Bounds on ground-state correlations in the spinless model with two repulsions on the square-octagon lattice at n = 1/4

Spinless fermions move on an infinite two-dimensional lattice with sites A, B, C and D in each cell. Each cell's bonds, with the far end's cell offset in brackets, are of three types:
  α (in squares): A–B, A–D, B–C, C–D, with t = 1, V = 1
  β (between squares): A–C(1,0), B–D(0,1), with t = 1.5, V = 1
  γ (farther pairs): A–C, B–D, with t = 0, V = 0.75
Each site has four bonds.

  H = Σ_bonds [−t T_ij + V n_i n_j],

with T_ij = c†_i c_j + h.c. and n_i = c†_i c_i. There are n = 1/4 fermions per site, or 1 per cell, and e is the ground-state energy per site. What can be proved about ⟨n(A00) n(B00)⟩ and ⟨T(A00,B00)⟩ and about other local means, in any ground state averaged over the translations and point symmetries of H? Sites are named by position, so B10 is site B of cell (1,0).

Bounds and proved ranges are rounded outwards (lower ends down, upper ends up), and a tiny safety margin can shift even round values. Percentages and ratios come from the printed numbers.

The state's expectation values (moments) have the given density, and obey four more kinds of constraint. Minimizing and maximizing a mean over all symmetric moments that do so is a semidefinite program, whose dual certifies the range.

Positivity: ⟨O†O⟩ ≥ 0 for every O on one bond, and for all linear combinations of the following. Operators are taken from windows: those of radius 0 to 4, counted in bonds, around the sites A00 C00 hold 2, 6, 14, 26 and 46 sites. The largest supplies c_i. That of radius 2 supplies n_i; c†_i c_j; c_i c_j; ñ_i c_j. Here a pair i, j is a bond; ñ_i = n_i − ½. Adjoints are included. Positivity is also imposed for all O on the sites A00 B00 C00 D00 D01 C10. These involve 726 moments and give e ≥ −0.6241.

Energy: a ground state lies below every trial state. Uncorrelated sites, filled at random, have energy 15/128. A Hartree–Fock state with about equal densities on all sites gives e ≤ −0.6120. Separate strips holding 5/6 of the bonds, in matrix-product states of bond dimension 50, give e ≤ −0.5654. So the moments' energy is held below −0.6120.

Stationarity: ⟨[H, O]⟩ = 0 for every number-conserving O. A search among O of low degree gave 16 independent equations with no new moments, raising the bound to −0.6239.

Stability: the state is a ground state of H − μN for some chemical potential μ, so ⟨O†[H − μN, O]⟩ ≥ 0. This is imposed for linear combinations of one-site operators from the window of radius 2. Since μ is unknown, they have to conserve N. For Hermitian O it is the sum rule ⟨[O, [H, O]]⟩ ≥ 0:
  O = n(A00) gives 2⟨T(A00,B00)⟩ + 1.5⟨T(A00,C10)⟩ ≥ 0.

The table has the proved ranges as constraints are added, and then as some are weakened again.
constraints | ⟨n(A00) n(B00)⟩ | ⟨T(A00,B00)⟩ | seconds
single bonds and energy | 0.0000 to 0.0877 | 0.236 to 0.501 | <0.1
positivity and energy | 0.0060 to 0.0345 | 0.316 to 0.434 | 5
+ stationarity | 0.0099 to 0.0316 | 0.339 to 0.410 | 4
+ stability | 0.0099 to 0.0316 | 0.339 to 0.410 | 4
no energy ceiling | 0.0000 to 0.2501 | −0.001 to 0.436 | 3
no energy ceiling and no stability | 0.0000 to 0.2501 | −0.416 to 0.436 | 3
For ⟨n(A00) n(B00)⟩, stationarity narrows the range by 24%. With no ceiling it is 12 times as wide. For ⟨T(A00,B00)⟩, stationarity narrows the range by 40%. With no ceiling it is 6.2 times as wide, and there stability cuts 49% of the range.

With all constraints, the proved ranges are these, beside uncertified values.
mean | bonds apart | proved range | best trial state
⟨T(A00,B00)⟩ | 1 | 0.339 to 0.410 | 0.387
⟨T(A00,C10)⟩ | 1 | 0.319 to 0.420 | 0.371
⟨T(A00,C00)⟩ | 1 | 0.203 to 0.365 | 0.318
⟨T(A00,A10)⟩ | 2 | −0.009 to 0.106 | 0.067
⟨T(A00,D01)⟩ | 2 | 0.120 to 0.178 | 0.150
⟨n(A00) n(B00)⟩ | 1 | 0.0099 to 0.0316 | 0.0251
⟨n(A00) n(C10)⟩ | 1 | 0.004 to 0.037 | 0.028
⟨n(A00) n(C00)⟩ | 1 | 0.015 to 0.062 | 0.037
⟨n(A00) n(D01)⟩ | 2 | 0.027 to 0.080 | 0.057
⟨n(A00) n(A10)⟩ | 2 | 0.022 to 0.106 | 0.061

The energy itself is known to 1.6% of the 0.7292 gained over the uncorrelated sites: −0.6239 ≤ e ≤ −0.6120.